Cutting a C₂₀H₁₄ hydrocarbon with four hexagons into fragments: lower bounds in the Hubbard model

The molecule is C₂₀H₁₄, with the SMILES c1ccc(-c2cccc3ccc4ccccc4c23)cc1. Its 20 carbons, numbered in that order, have one π orbital each, and the 23 bonds are 1–2–…–18, 19–20, 1–20, 4–19, 5–18, 9–18 and 12–17. The Hamiltonian is H = −t Σ hᵢⱼ + U Σ nᵢ↑nᵢ↓, where hᵢⱼ = Σσ (c†ᵢσ cⱼσ + h.c.) hops along a bond. Here t = 1 and U = 4, so energies are in units of t.

We bound E₀, the lowest energy of this finite lattice model with 20 π electrons, using interacting pieces of at most six atoms.

Bounds are rounded outwards (lower ones down, upper ones up), unless marked “about”. Gaps and percentages come from the printed numbers.

From above, the best determinant found, which breaks spin symmetry with |n↑ − n↓| up to 0.77, gives −10.631 and a matrix-product state of bond dimension 300 gives E₀ ≤ −13.095, with a hopping energy of −22.5. For a lower bound, put xᵢ = nᵢ − 1 and qᵢ = xᵢ²/2. Since Σxᵢ = 0, the on-site terms equal 4Σqᵢ. If H is cut into pieces, E₀ is at least the sum of their lowest eigenvalues, each taken over all electron numbers N and spins S (Anderson's bound).

Start with the stars (an atom and its neighbours). Each term is shared equally among those of the 20 pieces that contain it. Like pieces share a row.

piece | how many | N, S | energy ≥
−(1/2)(h₁₂ + h₂₃) + (4/3)(q₁ + q₂ + q₃) | 6 | 3, 1/2 | −0.7932
−(1/2)(h₂₃ + h₃₄) + (4/3)(q₂ + q₃) + q₄ | 8 | 3, 1/2 | −0.8247
−(1/2)(h₃₄ + h₄₅ + h₄,₁₉) + (4/3)(q₃ + q₁₉) + q₄ + q₅ | 3 | 4, 1 | −1.1152
−(1/2)(h₄₅ + h₅₆ + h₅,₁₈) + q₄ + q₅ + q₁₈ + (4/3)q₆ | 2 | 4, 1 | −1.1430
−(1/2)(h₅,₁₈ + h₉,₁₈ + h₁₇,₁₈) + q₅ + q₉ + q₁₇ + q₁₈ | 1 | 4, 1 | −1.1701

So E₀ ≥ −6×0.7932 − 8×0.8247 − 3×1.1152 − 2×1.1430 − 1.1701 = −18.1585. The pieces' ground states disagree: ⟨h₅₆⟩ is 0.99 in {4, 5, 6, 18} but 1.32 in {5, 6, 7} (the symmetry-averaged trial state has 1.06), and ⟨q₁₈⟩ is 0.091 in {4, 5, 6, 18} but 0.187 in {5, 9, 17, 18} (the trial state has 0.134). Moving a little of a term to the piece where it contributes the higher energy raises the sum.

The next table tunes the shares, then adds a free-electron piece that spans the whole graph (its minimum is −Σ|one-electron levels|), and then lets overlapping pieces trade terms Sᵢ·Sⱼ, xᵢxⱼ and longer hops that cancel in the sum. A linking piece is a bond that those rings miss, with its neighbours if that makes at most six.

pieces | how many | atoms in each | equal | tuned | free piece | trades | gap/hopping energy | seconds
bonds | 23 | 2 | −30.24 | −30.16 | −23.07 | −23.07 | 44% | 3.8
stars | 20 | 3–4 | −18.16 | −15.93 | −15.93 | −15.81 | 12% | 5.9
connected triples | 32 | 3 | −19.83 | −18.06 | −17.63 | −17.61 | 20% | 14
hexagons with linking pieces | 5 | 6 | −16.04 | −15.48 | −15.35 | −15.21 | 9.4% | 21
connected sets of four | 52 | 4 | −19.74 | −15.43 | −15.43 | −14.89 | 8.0% | 84
bonds with all their neighbours | 23 | 4–6 | −17.80 | −15.10 | −15.10 | −14.53 | 6.4% | 67

For the bonds with all their neighbours, the three steps remove 57%, 0% and 12% of the equal shares' gap. The connected sets of four end above the hexagons with linking pieces, although the latter have up to six atoms. Without the free piece, the tuned bonds do worse than simply dropping U, which gives about −27.84.

Here is a whole certificate on the hexagons with linking pieces, with the shares from the column “free piece” rounded. A piece's slack is its mean in the trial state less its bound.

piece | copies | N, S | energy ≥ | slack
−(h₁₂ + h₁,₂₀ + h₂₃ + h₁₉,₂₀) − 0.5(h₃₄ + h₄,₁₉) + 4(q₁ + q₂ + q₂₀) + 3.8(q₃ + q₁₉) + 0.4q₄ | 1 | 6, 0 | −3.089 | 0.089
−0.5(h₃₄ + h₄,₁₉ + h₅₆) − 0.9h₄₅ − 0.7h₅,₁₈ + 0.2(q₃ + q₁₉) + 3.6q₄ + 4.1q₅ + 1.3q₁₈ | 1 | 6, 0 | −1.888 | 0.370
−0.4h₅₆ − (h₆₇ + h₇₈) − 0.9h₈₉ − 0.2h₉,₁₈ − 0.1q₅ + 4(q₆ + q₇ + q₈) + 1.8q₉ | 1 | 6, 0 | −2.237 | 0.240
−0.9(h₉,₁₀ + h₁₁,₁₂) − 0.5h₉,₁₈ − h₁₀,₁₁ − 0.4h₁₂,₁₇ − 0.6h₁₇,₁₈ + 2.2q₉ + 4(q₁₀ + q₁₁) + 2.1q₁₂ + 1.9q₁₇ + 2.7q₁₈ | 1 | 6, 0 | −2.760 | 0.827
−0.9h₁₂,₁₃ − 0.4h₁₂,₁₇ − (h₁₃,₁₄ + h₁₄,₁₅ + h₁₅,₁₆) − 0.8h₁₆,₁₇ + 1.9q₁₂ + 4(q₁₃ + q₁₄ + q₁₅ + q₁₆) + 2.1q₁₇ | 1 | 6, 0 | −3.214 | 0.331
−0.1(h₄₅ + h₅₆ + h₈₉ + h₉,₁₀ + h₁₁,₁₂ + h₁₂,₁₃) − 0.3(h₅,₁₈ + h₉,₁₈) − 0.2(h₁₂,₁₇ + h₁₆,₁₇) − 0.4h₁₇,₁₈ | 1 | free | −2.216 | 0.452

So E₀ ≥ −3.089 − 1.888 − 2.237 − 2.760 − 3.214 − 2.216 = −15.404. The slacks add up to 2.309, which is this certificate's gap, and 36% of that lies in the piece on {9, 10, 11, 12, 17, 18}. The best entry in the table of all the cuts gives −14.53 ≤ E₀ ≤ −13.095.